Consistent marginals for the spin-3/2 XXZ chain

Each site n ∈ ℤ has a spin Sₙ of length 3/2 (ħ = 1), and

H = Σₙ [SˣₙSˣₙ₊₁ + SʸₙSʸₙ₊₁ + 3 SᶻₙSᶻₙ₊₁].

Bound the ground-state energy per site, e, by requiring a cluster's density matrix to look translation invariant.

Gaps and percentages come from the printed, rounded numbers.

On S₁S₂S₃, sharing each term equally among its copies gives

K = (1/2) (Sˣ₁Sˣ₂ + Sʸ₁Sʸ₂ + Sˣ₂Sˣ₃ + Sʸ₂Sʸ₃) + (3/2) (Sᶻ₁Sᶻ₂ + Sᶻ₂Sᶻ₃),

whose translates add up to H. The lowest sectors of K begin at −5.026 for total Sᶻ = ±½ (12 states), −6.96925 for ±3/2 (10) and −2.648 for ±5/2 (6). The lowest is a root of 16λ⁴ + 120λ³ − 31λ² − 675λ − 324. So e ≥ −6.9693 (bounds are verified and rounded outwards). Averaged over translations, the true state has the same reduced density matrix (marginal) on S₁S₂ and S₂S₃, and minimizing ⟨K⟩ under that condition raises the bound to −6.9063. To see what matters, each row below requires one more operator to have the same mean on all its copies in the cluster. Each was picked for its gain and simplicity, from up to 13 tried at that step.

operator | copies' means in the previous optimal density matrix | e ≥ | part of the full gain so far
(Sᶻₙ)² | 2.206, 2.164, 2.206 | −6.9069 | 99%

The multipliers of these conditions add terms that cancel between translates. Rounded, they give the certificate

K′ = 0.5 (Sˣ₁Sˣ₂ + Sʸ₁Sʸ₂) + 0.5 (Sˣ₂Sˣ₃ + Sʸ₂Sʸ₃) + 1.5 Sᶻ₁Sᶻ₂ + 1.5 Sᶻ₂Sᶻ₃ + (Sᶻ₁)² − 2 (Sᶻ₂)² + (Sᶻ₃)².

The lowest sectors of K′ begin at −6.813 for total Sᶻ = ±½, −6.9089 for ±3/2 and −1.987 for ±5/2. So e ≥ −6.9089. The last row's −6.9069 uses the multipliers before rounding, and the full −6.9063 uses all the conditions, in separate certificates.

On S₁…S₄, equal shares give −6.9472, and equal marginals on S₁S₂S₃ and S₂S₃S₄ give −6.9054.

operator | copies' means in the previous optimal density matrix | e ≥ | part of the full gain so far
SᶻₙSᶻₙ₊₁ | −2.190, −2.163, −2.190 | −6.9085 | 93%
SˣₙSˣₙ₊₁ + SʸₙSʸₙ₊₁ | −0.36, −0.28, −0.36 | −6.9059 | 99%

Rounded, the multipliers of these conditions give

K″ = 0.3 (Sˣ₁Sˣ₂ + Sʸ₁Sʸ₂) + 0.4 (Sˣ₂Sˣ₃ + Sʸ₂Sʸ₃) + 0.3 (Sˣ₃Sˣ₄ + Sʸ₃Sʸ₄) + 0.1 Sᶻ₁Sᶻ₂ + 2.88 Sᶻ₂Sᶻ₃ + 0.02 Sᶻ₃Sᶻ₄.

The lowest sectors of K″ begin at −6.9059 for total Sᶻ = 0, −6.892 for ±1 and −6.847 for ±2. So e ≥ −6.9059. The full −6.9054 uses all the conditions, in a separate certificate.

Matrix-product states of bond dimension χ give e ≤ −6.9007 (χ = 2), −6.9025 (χ = 4) and −6.9026 (χ = 8 to 32). The best product state found has −6.7500, so the correlation energy is about 0.1526. The table's three lower bounds impose no condition, equal means for the terms of H, and equal marginals. The gap from the third to −6.9026 is given relative to the correlation energy.

cluster | states | no condition | terms of H | marginals | gap | time
S₁S₂ | 16 | −7.25 | −7.25 | −7.25 | 228% | 0.04 s
S₁S₂S₃ | 64 | −6.9693 | −6.9693 | −6.9063 | 2.4% | 0.1 s
S₁…S₄ | 256 | −6.9472 | −6.9059 | −6.9054 | 1.8% | 0.2 s

Hence −6.9054 ≤ e ≤ −6.9026. The lower bound comes from the marginals on S₁…S₄, by a separate certificate that is not printed. On S₁…S₄, operators outside H close 15% of the gap left at −6.9059.

uncertified mean | optimum on 3 spins | on 4 | trial state
SˣₙSˣₙ₊₁ + SʸₙSʸₙ₊₁ | −0.328 | −0.323 | −0.311
SᶻₙSᶻₙ₊₁ | −2.193 | −2.194 | −2.197
(Sᶻₙ)² | 2.204 | 2.205 | 2.208

The optimum has entropy 1.14 bits on S₁S₂S₃ but 1.18 on S₁S₂, a drop that no translation-invariant state can have. On S₁…S₄ the drop is 1.2 bits.

With coefficient g on O = SᶻₙSᶻₙ₊₁, equal marginals within S₁…S₄ and freshly optimized trial states with χ ≤ 16 give:

g | e ≥ | e ≤ | product state | gap | ⟨O⟩ at the optimum | in the trial state
0.75 | −2.803 | −2.671 | −2.250 | 31% | −0.621 | −0.484
1.5 | −3.745 | −3.698 | −3.375 | 15% | −1.863 | −1.995
3 | −6.9054 | −6.9026 | −6.7500 | 1.8% | −2.194 | −2.197
4.5 | −10.22643 | −10.22575 | −10.12500 | 0.67% | −2.227 | −2.227
6 | −13.57558 | −13.57531 | −13.50000 | 0.36% | −2.237 | −2.237